Ising model on the Kekulé-distorted honeycomb lattice, with J₁, J₂, J₃, J₅ and J₆

The infinite Kekulé-distorted honeycomb lattice has sites (0,−2), (2,−2), (−2,0), (2,0), (−2,2), (0,2), repeated with periods (7,0) and (0,7), with metric R² = x² + xy + y². Each site has a spin σ = ±1, and H = Σ J σᵢσⱼ, counting each pair once, with couplings labelled by symmetry class.

class | R² | example | pairs per site
1 | 4 | (2,0) to (0,2) | 1
2 | 9 | (2,0) to (5,0) | 1/2
3 | 12 | (−2,0) to (0,2) | 1
5 | 19 | (5,0) to (0,2) | 2
6 | 25 | (0,2) to (5,2) | 1

Bound the ground-state energy per site, E₀, for (J₁, J₂, J₃, J₅, J₆) = (20, −20, 15, 4, −11), (−8, 2, 5, −1, 1), (10, 4, 5, 3, 2) and (12, −7, −2, 11, 13).

With spatial averages C = ⟨σᵢσⱼ⟩, the energy per site is E = J₁C₁ + (1/2)J₂C₂ + J₃C₃ + 2J₅C₅ + J₆C₆. An inequality that holds in every state of a small cluster can be averaged over all the cluster's symmetry images. That makes it a linear constraint on these moments in any configuration, periodic or not. Below, a, b, c, … are the values on a cluster's sites, in order, and brackets give the classes of their pairs. Each step adds a constraint that the last optimum violates, and minimizes E again. The steps were picked from a wider search, with the final certificate known.

For (20, −20, 15, 4, −11), E = 20C₁ − 10C₂ + 15C₃ + 8C₅ − 11C₆. Term by term, E ≥ −64 at the moments (C₁, C₂, C₃, C₅, C₆) = (−1, 1, −1, −1, 1).
On the triangle a (2,0), b (−2,2), c (0,2) [ac, bc in class 1; ab in 3], ⟨(a+b+c)²⟩ = 3 + 4C₁ + 2C₃ ≥ 1, as the sum is odd, so L₁ = 1 + 2C₁ + C₃ ≥ 0. It was −2 at the last optimum; now linear programming gives E ≥ −44 at (0, 1, −1, −1, 1).
On the triangle a (2,0), b (5,0), c (0,5) [ab in 2; ac in 5; bc in 6], (a−b+c)² ≥ 1 gives L₂ = 1 − C₂ + C₅ − C₆ ≥ 0. It was −2; now E ≥ −28 at (0, 1, −1, 1, 1).
On (2,−2), (−2,0), (0,2) [all pairs in class 3], (a+b+c)² ≥ 1 gives L₃ = 1 + 3C₃ ≥ 0. It was −2; now E ≥ −74/3 at (−1/3, 1, −1/3, 1, 1).
On (2,0), (0,2), (5,2) [ab in 1; ac in 5; bc in 6], (a+b−c)² ≥ 1 gives L₄ = 1 + C₁ − C₅ − C₆ ≥ 0. It was −4/3; now E ≥ −68/3 at (−1/3, 1, −1/3, 1/3, 1/3).
On (2,0), (5,0), (0,2) [ac in 1; ab in 2; bc in 5], (a−b+c)² ≥ 1 gives L₅ = 1 + C₁ − C₂ − C₅ ≥ 0. It was −2/3; now E ≥ −202/9 at (−1/3, 5/9, −1/3, 1/9, 5/9).
The certificate is E + 202/9 = (55/6)L₁ + (29/3)L₂ + (35/18)L₃ + (4/3)L₄ + (1/3)L₅, in which no term is negative. From above, a search of periodic cells suggests σ = −1 only where 5x + y ≡ 1, 2, 3, 4, 13, 15, 16, 18, 19, 23, 24, 26, 27, 29, 38, 39, 40, 41 mod 42 (36-site cell). Per cell 24 of 36, 4 of 18, 24 of 36, 32 of 72 and 8 of 36 pairs are antiparallel, which matches the optimum, so E₀ = −202/9.
Relative to the ordering energy (a uniformly random configuration’s energy minus this one’s), 202/9, the gap went 185%, 96%, 25%, 9.9%, 0.99%, 0, and dropping one constraint reopens it to 54% (L₁), 81% (L₂), 17% (L₃), 4.0% (L₄) or 0.99% (L₅). For general couplings the multipliers are (6J₁ + J₂ + 8J₅ + 2J₆)/12 on L₁, (4J₅ − J₂ − 2J₆)/6 on L₂, (12J₃ − 6J₁ − J₂ − 8J₅ − 2J₆)/36 on L₃, (J₂ − 4J₅ − 4J₆)/6 on L₄ and (J₆ − J₂ − 2J₅)/3 on L₅. Varying J₃ alone, the proof holds for J₃ ≥ 55/6. Below 55/6 the structure is beaten by σ = −1 only where 2x + y ≡ 2, 5, 10, 11 mod 14 (12-site cell), with moments (−1, 1/3, 1, −1/3, 1/3).

For (−8, 2, 5, −1, 1), E = −8C₁ + C₂ + 5C₃ − 2C₅ + C₆. With L₁ to L₅, E ≥ −41/3 at (1, −1, −1/3, 1, −1).
On the sites of L₁, (a+b−c)² ≥ 1 gives L₆ = 1 − 2C₁ + C₃ ≥ 0. It was −4/3; now E ≥ −25/3 at (1/3, −1, −1/3, 1, −1).
On the sites of L₄, (b+c−a)² ≥ 1 gives L₇ = 1 − C₁ − C₅ + C₆ ≥ 0. It was −4/3; now E ≥ −7 at (1/3, −1, −1/3, 1, 1/3).
On the sites of L₅, (a+b−c)² ≥ 1 gives L₈ = 1 − C₁ + C₂ − C₅ ≥ 0. It was −4/3; now E ≥ −17/3 at (1/3, −1, −1/3, −1/3, −1).
The certificate is E + 17/3 = (2/3)L₃ + 3L₆ + L₇ + L₈. Take σ = +1 only where 4x − y ≡ 1, 3, 9, 11, 19, 20 mod 21 (18-site cell). Per cell 6 of 18, 6 of 9, 12 of 18, 12 of 36 and 12 of 18 pairs are antiparallel, and the moments are (1/3, −1/3, −1/3, 1/3, −1/3), so E₀ = −17/3.
Relative to the ordering energy, 17/3, the gap went 141%, 47%, 24%, 0, and dropping one constraint reopens it to 24% (L₃), 71% (L₆), 24% (L₇) or 24% (L₈). The simpler choice of σ = −1 only where 2x + y ≡ 2, 3, 4, 5 mod 14 (12-site cell) has moments (1/3, 1/3, −1/3, −1/3, −1), so the certificate's nonzero term is L₈ = 4/3, and it lies 4/3 above the lower bound.

For (10, 4, 5, 3, 2), E = 10C₁ + 2C₂ + 5C₃ + 6C₅ + 2C₆. With L₁ to L₈, E ≥ −15 at (−1, −1, 1, −1, −1).
On (5,0), (0,2), (2,5) [all pairs in class 5], (a+b+c)² ≥ 1 gives L₉ = 1 + 3C₅ ≥ 0. It was −2; now E ≥ −11 at (−1, −1, 1, −1/3, −1).
On the sites of L₄, (a+b+c)² ≥ 1 gives L₁₀ = 1 + C₁ + C₅ + C₆ ≥ 0. It was −4/3; now E ≥ −29/3 at (−1/3, −1, −1/3, −1/3, −1/3).
On the sites of L₅, (a+b+c)² ≥ 1 gives L₁₁ = 1 + C₁ + C₂ + C₅ ≥ 0. It was −2/3; now E ≥ −25/3 at (−1/3, −1/3, −1/3, −1/3, −1/3).
On a (2,0), b (5,0), c (0,2), d (5,2), e (0,5) [ac, bd in 1; ab, ce in 2; ad, ae, bc, de in 5; be, cd in 6], ⟨(a+b+c+d+e)²⟩ = 5 + 4C₁ + 4C₂ + 8C₅ + 4C₆ ≥ 1, so L₁₂ = 1 + C₁ + C₂ + 2C₅ + C₆ ≥ 0. It was −2/3; now E ≥ −7 at (−1/3, −1/3, −1/3, −1/3, 1/3).
The certificate is E + 7 = 4L₁ + (1/3)L₃ + (2/3)L₉ + 2L₁₂. Take σ = −1 only where 2x − y ≡ 1, 5, 6 mod 7 (6-site cell). Per cell 4 of 6, 1 of 3, 4 of 6, 8 of 12 and 4 of 6 pairs are antiparallel, and the moments are (−1/3, 1/3, −1/3, −1/3, −1/3), so E₀ = −7.
Relative to the ordering energy, 7, the gap went 114%, 57%, 38%, 19%, 0, and dropping one constraint reopens it to 76% (L₁), 9.5% (L₃), 6.3% (L₉) or 19% (L₁₂).

For (12, −7, −2, 11, 13), E = 12C₁ − (7/2)C₂ − 2C₃ + 22C₅ + 13C₆. With L₁ to L₁₂, E ≥ −131/6 at (1/3, 1, 1, −1/3, −1).
On the sites of L₂, (b+c−a)² ≥ 1 gives L₁₃ = 1 − C₂ − C₅ + C₆ ≥ 0. It was −2/3; now E ≥ −127/6 at (−1/3, 1, 1, −1/3, −1/3).
The certificate is E + 127/6 = (11/3)L₉ + 12L₁₀ + L₁₃ + (5/2)(1 − C₂) + 2(1 − C₃). Take σ = −1 only where x − y ≡ 0 mod 3 (18-site cell). Per cell 12 of 18, 0 of 9, 0 of 18, 24 of 36 and 12 of 18 pairs are antiparallel, which matches the optimum, so E₀ = −127/6.
Relative to the ordering energy, 127/6, the gap went 3.1%, 0, and dropping one constraint reopens it to 35% (L₉), 23% (L₁₀) or 3.1% (L₁₃). For general couplings the multipliers are (2J₅ + J₆ − 2J₁)/3 on L₉, J₁ on L₁₀, J₆ − J₁ on L₁₃, (2J₁ − J₂ − 2J₆)/2 on (1 − C₂) and −J₃ on (1 − C₃). Varying J₆ alone, the proof holds for 12 ≤ J₆ ≤ 31/2. Above 31/2 the structure is beaten by σ = −1 only where x − y ≡ 2, 3, 5, 9, 11, 17 mod 21 (18-site cell), with moments (1/3, 1/3, 1, −1/3, −1).

The searches whose results were kept took 0.5 s.